Conserved strings in eight Majorana fermions with six couplings

The γᵢ are Hermitian, with γᵢγⱼ + γⱼγᵢ = 2δᵢⱼ, and act on 16 states, of both fermion parities. A string is a Hermitian product such as iγ₁γ₂, and squares to 1. Find the lowest eigenvalue E₀, and the next, of
  (a) H = 4iγ₂γ₆ − γ₁γ₃γ₄γ₆ − 3γ₁γ₄γ₅γ₈ − 4γ₂γ₃γ₄γ₈ + γ₂γ₄γ₆γ₇ + γ₃γ₄γ₅γ₇
  (b) H = 2iγ₂γ₆ + 2γ₁γ₃γ₄γ₆ − γ₁γ₄γ₅γ₈ − 2γ₂γ₃γ₄γ₈ + 2γ₂γ₄γ₆γ₇ − γ₃γ₄γ₅γ₇
  (c) H = 2iγ₂γ₆ + γ₁γ₃γ₄γ₆ + 3γ₁γ₄γ₅γ₈ + 3γ₂γ₃γ₄γ₈ + γ₂γ₄γ₆γ₇ + 3γ₃γ₄γ₅γ₇
  (d) H = −iγ₂γ₆ + γ₁γ₃γ₄γ₆ − 2γ₁γ₄γ₅γ₈ + 2γ₂γ₃γ₄γ₈ − 2γ₂γ₄γ₆γ₇ + 2γ₃γ₄γ₅γ₇

Lower bounds are rounded down. Percentages come from the rounded numbers as printed.

(a) A sum Σ aP of mutually anticommuting strings squares to Σ a², so it is at least −√(Σ a²). Splitting the terms into such groups,
  4iγ₂γ₆ − 4γ₂γ₃γ₄γ₈ ≥ −√(16 + 16) = −4√2
  γ₂γ₄γ₆γ₇ − 3γ₁γ₄γ₅γ₈ ≥ −√(1 + 9) = −√10
  −γ₁γ₃γ₄γ₆ + γ₃γ₄γ₅γ₇ ≥ −2 (term by term)
and E₀ ≥ −2 − 4√2 − √10 ≥ −10.8192.

The independent strings q₁ = γ₃γ₄γ₅γ₇ and q₂ = γ₁γ₂γ₆γ₈ commute with each other and with every term, so each can be set to ±1. Since γ₂γ₃γ₄γ₈ = q₂·γ₁γ₃γ₄γ₆, γ₃γ₄γ₅γ₇ = q₁,
  H = q₁ + 4iγ₂γ₆ + (−1 − 4q₂)γ₁γ₃γ₄γ₆ − 3γ₁γ₄γ₅γ₈ + γ₂γ₄γ₆γ₇.
Here iγ₂γ₆ and γ₁γ₃γ₄γ₆ anticommute, and γ₁γ₄γ₅γ₈ and γ₂γ₄γ₆γ₇ anticommute, while the two groups commute. In a sector both groups and their product are traceless, so each gives a square root with either sign.

Each row is a sector. Its lowest level is the constant, if any, minus the length of each vector of coefficients.
q₁ q₂ | constant | coefficients of iγ₂γ₆, γ₁γ₃γ₄γ₆ | coefficients of γ₁γ₄γ₅γ₈, γ₂γ₄γ₆γ₇ | lowest level
+ + | 1 | (4, −5) | (−3, 1) | 1 − √10 − √41 ≈ −8.565
+ − | 1 | (4, 3) | (−3, 1) | −4 − √10 ≈ −7.162
− + | −1 | (4, −5) | (−3, 1) | −1 − √10 − √41 ≈ −10.565
− − | −1 | (4, 3) | (−3, 1) | −6 − √10 ≈ −9.162

Each choice of the q's and of the roots' signs holds one state. So E₀ = −1 − √10 − √41 ≈ −10.5654, with one state. The next level is −6 − √10, and the gap is −5 + √41 ≈ 1.4031. The first bound was 2.4% too low.

(b) Grouping the terms,
  2iγ₂γ₆ + 2γ₁γ₃γ₄γ₆ ≥ −√(4 + 4) = −2√2
  2γ₂γ₄γ₆γ₇ − γ₁γ₄γ₅γ₈ ≥ −√(4 + 1) = −√5
  −γ₃γ₄γ₅γ₇ − 2γ₂γ₃γ₄γ₈ ≥ −3 (term by term)
and E₀ ≥ −3 − 2√2 − √5 ≥ −8.0645.

As before,
  H = −q₁ + 2iγ₂γ₆ + (2 − 2q₂)γ₁γ₃γ₄γ₆ − γ₁γ₄γ₅γ₈ + 2γ₂γ₄γ₆γ₇.

q₁ q₂ | constant | coefficients of iγ₂γ₆, γ₁γ₃γ₄γ₆ | coefficients of γ₁γ₄γ₅γ₈, γ₂γ₄γ₆γ₇ | lowest level
+ + | −1 | (2, 0) | (−1, 2) | −3 − √5 ≈ −5.236
+ − | −1 | (2, 4) | (−1, 2) | −1 − 3√5 ≈ −7.708
− + | 1 | (2, 0) | (−1, 2) | −1 − √5 ≈ −3.236
− − | 1 | (2, 4) | (−1, 2) | 1 − 3√5 ≈ −5.708

Each choice of the q's and of the roots' signs holds one state. So E₀ = −1 − 3√5 ≈ −7.7082, with one state. The next level is 1 − 3√5, and the gap is 2. The first bound was 4.6% too low.

(c) Grouping the terms,
  2iγ₂γ₆ + 3γ₂γ₃γ₄γ₈ ≥ −√(4 + 9) = −√13
  γ₂γ₄γ₆γ₇ + 3γ₁γ₄γ₅γ₈ ≥ −√(1 + 9) = −√10
  γ₁γ₃γ₄γ₆ + 3γ₃γ₄γ₅γ₇ ≥ −4 (term by term)
and E₀ ≥ −4 − √10 − √13 ≥ −10.7679.

As before,
  H = 3q₁ + 2iγ₂γ₆ + (1 + 3q₂)γ₁γ₃γ₄γ₆ + 3γ₁γ₄γ₅γ₈ + γ₂γ₄γ₆γ₇.

q₁ q₂ | constant | coefficients of iγ₂γ₆, γ₁γ₃γ₄γ₆ | coefficients of γ₁γ₄γ₅γ₈, γ₂γ₄γ₆γ₇ | lowest level
+ + | 3 | (2, 4) | (3, 1) | 3 − 2√5 − √10 ≈ −4.634
+ − | 3 | (2, −2) | (3, 1) | 3 − 2√2 − √10 ≈ −2.991
− + | −3 | (2, 4) | (3, 1) | −3 − 2√5 − √10 ≈ −10.634
− − | −3 | (2, −2) | (3, 1) | −3 − 2√2 − √10 ≈ −8.991

Each choice of the q's and of the roots' signs holds one state. So E₀ = −3 − 2√5 − √10 ≈ −10.6344, with one state. The next level is −3 − 2√2 − √10, and the gap is −2√2 + 2√5 ≈ 1.6437. The first bound was 1.3% too low.

(d) Grouping the terms,
  −iγ₂γ₆ + 2γ₂γ₃γ₄γ₈ ≥ −√(1 + 4) = −√5
  −2γ₂γ₄γ₆γ₇ − 2γ₁γ₄γ₅γ₈ ≥ −√(4 + 4) = −2√2
  γ₁γ₃γ₄γ₆ + 2γ₃γ₄γ₅γ₇ ≥ −3 (term by term)
and E₀ ≥ −3 − 2√2 − √5 ≥ −8.0645.

As before,
  H = 2q₁ − iγ₂γ₆ + (1 + 2q₂)γ₁γ₃γ₄γ₆ − 2γ₁γ₄γ₅γ₈ − 2γ₂γ₄γ₆γ₇.

q₁ q₂ | constant | coefficients of iγ₂γ₆, γ₁γ₃γ₄γ₆ | coefficients of γ₁γ₄γ₅γ₈, γ₂γ₄γ₆γ₇ | lowest level
+ + | 2 | (−1, 3) | (−2, −2) | 2 − 2√2 − √10 ≈ −3.991
+ − | 2 | (−1, −1) | (−2, −2) | 2 − 3√2 ≈ −2.243
− + | −2 | (−1, 3) | (−2, −2) | −2 − 2√2 − √10 ≈ −7.991
− − | −2 | (−1, −1) | (−2, −2) | −2 − 3√2 ≈ −6.243

Each choice of the q's and of the roots' signs holds one state. So E₀ = −2 − 2√2 − √10 ≈ −7.9907, with one state. The next level is −2 − 3√2, and the gap is −√2 + √10 ≈ 1.7481. The first bound was 0.92% too low.